Ground state of 8 logarithmic charges on the interval (0, 1) beside 2 fixed charges

8 classical unit charges move on the interval (0, 1), with the pair energy −ln|x − x′|. Each also has the energy U(x) = −(3/2) ln|x| − 3 ln|x − 1|, from a charge 3/2 fixed at 0 and a charge 3 fixed at 1. Find the lowest energy E₀, and how close small clusters come to it from below.

Bounds are rounded outwards (lower ones down, upper ones up). Gaps come from the printed bounds.

With the order fixed, every term is convex, so the energy lies above its tangent plane and a stationary point is that sector's minimum. Following Stieltjes, let y = Π(x − x_i). The force on x_i from the other mobile charges is y″/(2y′), and must equal U′ = −(3/2)/x − 3/(x − 1). So (x² − x)y″ + (9x − 3)y′ vanishes at all 8 zeros of y, and is a multiple of y. The leading power fixes the factor as 128.

The operator acts as x ↦ 9x − 3, x² ↦ 20x² − 8x, x³ ↦ 33x³ − 15x², x⁴ ↦ 48x⁴ − 24x³, x⁵ ↦ 65x⁵ − 35x⁴, x⁶ ↦ 84x⁶ − 48x⁵, x⁷ ↦ 105x⁷ − 63x⁶, x⁸ ↦ 128x⁸ − 80x⁷. Matching powers from the top, each coefficient is the one before times −80/23, −63/44, −16/21, −7/16, −24/95, −5/36, −8/119, −3/128, so y is proportional to the shifted Jacobi polynomial 163438x⁸ − 568480x⁷ + 813960x⁶ − 620160x⁵ + 271320x⁴ − 68544x³ + 9520x² − 640x + 15, with zeros at 0.047, 0.124, 0.227, 0.35, 0.485, 0.622, 0.753, 0.87.

The energy needs only symmetric functions. The discriminant Π(x_i − x_j)² is 2¹⁷·3⁶·5⁷·11⁻⁸·13⁷·17⁻⁸·19⁻¹⁰·23⁻¹⁴, while |y(0)| = 2⁻¹·3·5·11⁻¹·17⁻¹·19⁻¹·23⁻¹ and |y(1)| = 2⁻¹·3·13·17⁻¹·19⁻¹·23⁻¹. So
E₀ = −4 ln 2 − 7.5 ln 3 − 5 ln 5 + 5.5 ln 11 − 6.5 ln 13 + 8.5 ln 17 + 9.5 ln 19 + 11.5 ln 23,
which lies between 65.569549 and 65.569550.

Cluster bounds, for comparison. Averaging over all subsets of m charges, E is 56/(m(m − 1)) times the mean energy of a subset in the weaker field tU, with t = (m − 1)/7. The same equation gives a subset's minimum. The last column is the gap per pair, relative to the unit coupling.
m | t | polynomial | best positions | minimum | factor | lower bound | gap
2 | 1/7 | 184x² − 160x + 15 | 0.107, 0.763 | 1.62398 | 28 | 45.471 | 72%
3 | 2/7 | 184x³ − 240x² + 80x − 5 | 0.081, 0.416, 0.808 | 5.84126 | 28/3 | 54.518 | 39%
4 | 3/7 | 7843x⁴ − 13640x³ + 7590x² − 1472x + 69 | 0.068, 0.277, 0.563, 0.831 | 12.59768 | 14/3 | 58.789 | 24%
5 | 4/7 | 222088x⁵ − 482800x⁴ + 374880x³ − 124960x² + 16720x − 627 | 0.06, 0.208, 0.416, 0.643, 0.846 | 21.92882 | 14/5 | 61.400 | 15%
6 | 5/7 | … | 0.054, 0.168, 0.327, 0.51, 0.694, 0.856 | 33.85797 | 28/15 | 63.201 | 8.5%
7 | 6/7 | … | 0.05, 0.142, 0.268, 0.417, 0.575, 0.728, 0.864 | 48.40104 | 4/3 | 64.534 | 3.7%